Diamagnetism and the Landau bound combined

(a) A particle in the plane has H = Π² + V, where Π = p − A and ħ = 2m = 1. The field curl A is B = 4r² + 1, and V = r⁶. Enclose its lowest energy E₀ over all angular momenta.
(b) As in (a), with B = 4r² + 2.
(c) As in (a), with B = 4r² + 8.

Bounds are rounded outwards (lower ones down, upper ones up). Gaps and percentages come from the rounded numbers as printed.

(a) As [Π₁, Π₂] = iB, Π² − B is a square. By the diamagnetic inequality also Π² ≥ div W − W² for any radial field W, with div W = W′ + W/r. Mixing them in shares θ and 1 − θ gives H ≥ U = V + θB + (1 − θ)(div W − W²).

θ = 1 has U = r⁶ + 4r² + 1, and so E₀ ≥ 1.

θ = 0 with W = r³/2 + 5r/4 has
  U = r⁶ + (−r⁶/4 − 5r⁴/4 + 7r²/16 + 5/2) = 3r⁶/4 − 5r⁴/4 + 7r²/16 + 5/2
  U − 12/5 = 3r⁶/4 − 5r⁴/4 + 7r²/16 + 1/10 = (3/4)r²(r² − 1)² + (1/4)(r² − 5/8)² + 3/1280 ≥ 0
so E₀ ≥ 12/5 = 2.4.

θ = 1/2 with W = r³/3 + 7r/3 has
  U = r⁶ + (1/2)(4r² + 1) + (1/2)(−r⁶/9 − 14r⁴/9 − 37r²/9 + 14/3) = 17r⁶/18 − 7r⁴/9 − r²/18 + 17/6
  U − 8/3 = 17r⁶/18 − 7r⁴/9 − r²/18 + 1/6 = (r² − 2/3)²(17r²/18 + 77/216) + r⁴/8 + 2/243 ≥ 0
so E₀ ≥ 8/3 > 2.66.

Upper bound. Take A azimuthal, of size r³ + r/2. Radial states see the potential 2r⁶ + r⁴ + r²/4. Take ψ = (1 + 3r²/2)φ with φ = e^(−2r²), so that ψ′/φ = −6r³ − r. Averaging over the normalized φ², ⟨rⁿ⁺²⟩/⟨rⁿ⟩ = (n + 2)/8, so ⟨r²⟩ = 1/4, ⟨r⁴⟩ = 1/8, ⟨r⁶⟩ = 3/32, ⟨r⁸⟩ = 3/32 and ⟨r¹⁰⟩ = 15/128. Then
  norm = ⟨9r⁴/4 + 3r² + 1⟩ = 9/32 + 3/4 + 1 = 65/32
  kinetic = ⟨36r⁶ + 12r⁴ + r²⟩ = 27/8 + 3/2 + 1/4 = 41/8
  potential = ⟨9r¹⁰/2 + 33r⁸/4 + 89r⁶/16 + 7r⁴/4 + r²/4⟩ = 135/256 + 99/128 + 267/512 + 7/32 + 1/16 = 1077/512
and E₀ ≤ (41/8 + 1077/512)/(65/32) = 3701/1040 < 3.56.

So 2.66 ≤ E₀ ≤ 3.56, a gap of 28% of ⟨Π²⟩ (3.23). Numerically (uncertified) E₀ ≈ 3.538. On the same scale the lower bounds 1.00, 2.40 and 2.66 miss it by 79%, 35% and 27%, and the upper by 0.68%.

(b) θ = 1 has U = r⁶ + 4r² + 2, and so E₀ ≥ 2.

θ = 0 with W = r³/2 + 5r/4 has
  U = r⁶ + (−r⁶/4 − 5r⁴/4 + 7r²/16 + 5/2) = 3r⁶/4 − 5r⁴/4 + 7r²/16 + 5/2
  U − 19/8 = 3r⁶/4 − 5r⁴/4 + 7r²/16 + 1/8 = (3/4)r²(r² − 1)² + (1/4)(r² − 5/8)² + 7/256 ≥ 0
so E₀ ≥ 19/8 = 2.375.

θ = 2/3 with W = r³/2 + 3r has
  U = r⁶ + (2/3)(4r² + 2) + (1/3)(−r⁶/4 − 3r⁴ − 7r² + 6) = 11r⁶/12 − r⁴ + r²/3 + 10/3
  U − 10/3 = 11r⁶/12 − r⁴ + r²/3 = (3/4)r²(r² − 2/3)² + r⁶/6 ≥ 0
so E₀ ≥ 10/3 > 3.333.

Upper bound. Take A azimuthal, of size r³ + r. Radial states see the potential 2r⁶ + 2r⁴ + r². Take ψ = (1 + r²)φ with φ = e^(−2r²), so that ψ′/φ = −4r³ − 2r. Averaging over the normalized φ², ⟨rⁿ⁺²⟩/⟨rⁿ⟩ = (n + 2)/8, so ⟨r²⟩ = 1/4, ⟨r⁴⟩ = 1/8, ⟨r⁶⟩ = 3/32, ⟨r⁸⟩ = 3/32 and ⟨r¹⁰⟩ = 15/128. Then
  norm = ⟨r⁴ + 2r² + 1⟩ = 1/8 + 1/2 + 1 = 13/8
  kinetic = ⟨16r⁶ + 16r⁴ + 4r²⟩ = 3/2 + 2 + 1 = 9/2
  potential = ⟨2r¹⁰ + 6r⁸ + 7r⁶ + 4r⁴ + r²⟩ = 15/64 + 9/16 + 21/32 + 1/2 + 1/4 = 141/64
and E₀ ≤ (9/2 + 141/64)/(13/8) = 33/8 = 4.125.

So 3.333 ≤ E₀ ≤ 4.125, a gap of 20% of ⟨Π²⟩ (3.87). Numerically (uncertified) E₀ ≈ 4.1047. On the same scale the lower bounds 2.000, 2.375 and 3.333 miss it by 54%, 45% and 20%, and the upper by 0.52%.

(c) θ = 1 has U = r⁶ + 4r² + 8, and so E₀ ≥ 8.

θ = 0 with W = r³/2 + r has
  U = r⁶ + (−r⁶/4 − r⁴ + r² + 2) = 3r⁶/4 − r⁴ + r² + 2
  U − 2 = 3r⁶/4 − r⁴ + r² = (1/4)r²(r² − 2)² + r⁶/2 ≥ 0
so E₀ ≥ 2.

θ = 9/10 with W = r³ + 6r has
  U = r⁶ + (9/10)(4r² + 8) + (1/10)(−r⁶ − 12r⁴ − 32r² + 12) = 9r⁶/10 − 6r⁴/5 + 2r²/5 + 42/5
  U − 42/5 = 9r⁶/10 − 6r⁴/5 + 2r²/5 = (9/10)r²(r² − 2/3)² ≥ 0
so E₀ ≥ 42/5 = 8.4.

Upper bound. Take A azimuthal, of size r³ + 4r. Radial states see the potential 2r⁶ + 8r⁴ + 16r². The state ψ = e^(−ar²/2) has ⟨rⁿ⁺²⟩/⟨rⁿ⟩ = (n + 2)/(2a), and kinetic energy a. So ⟨H⟩ = a + 12/a³ + 16/a² + 16/a, which has a minimum near a = 4.90, and a = 5 gives E₀ ≤ 5 + 12/125 + 16/25 + 16/5 = 1117/125 = 8.936.

So 8.400 ≤ E₀ ≤ 8.936, a gap of 6.0% of ⟨Π²⟩ (8.87). Numerically (uncertified) E₀ ≈ 8.9141. On the same scale the lower bounds 8.000, 2.000 and 8.400 miss it by 10%, 78% and 5.8%, and the upper by 0.25%.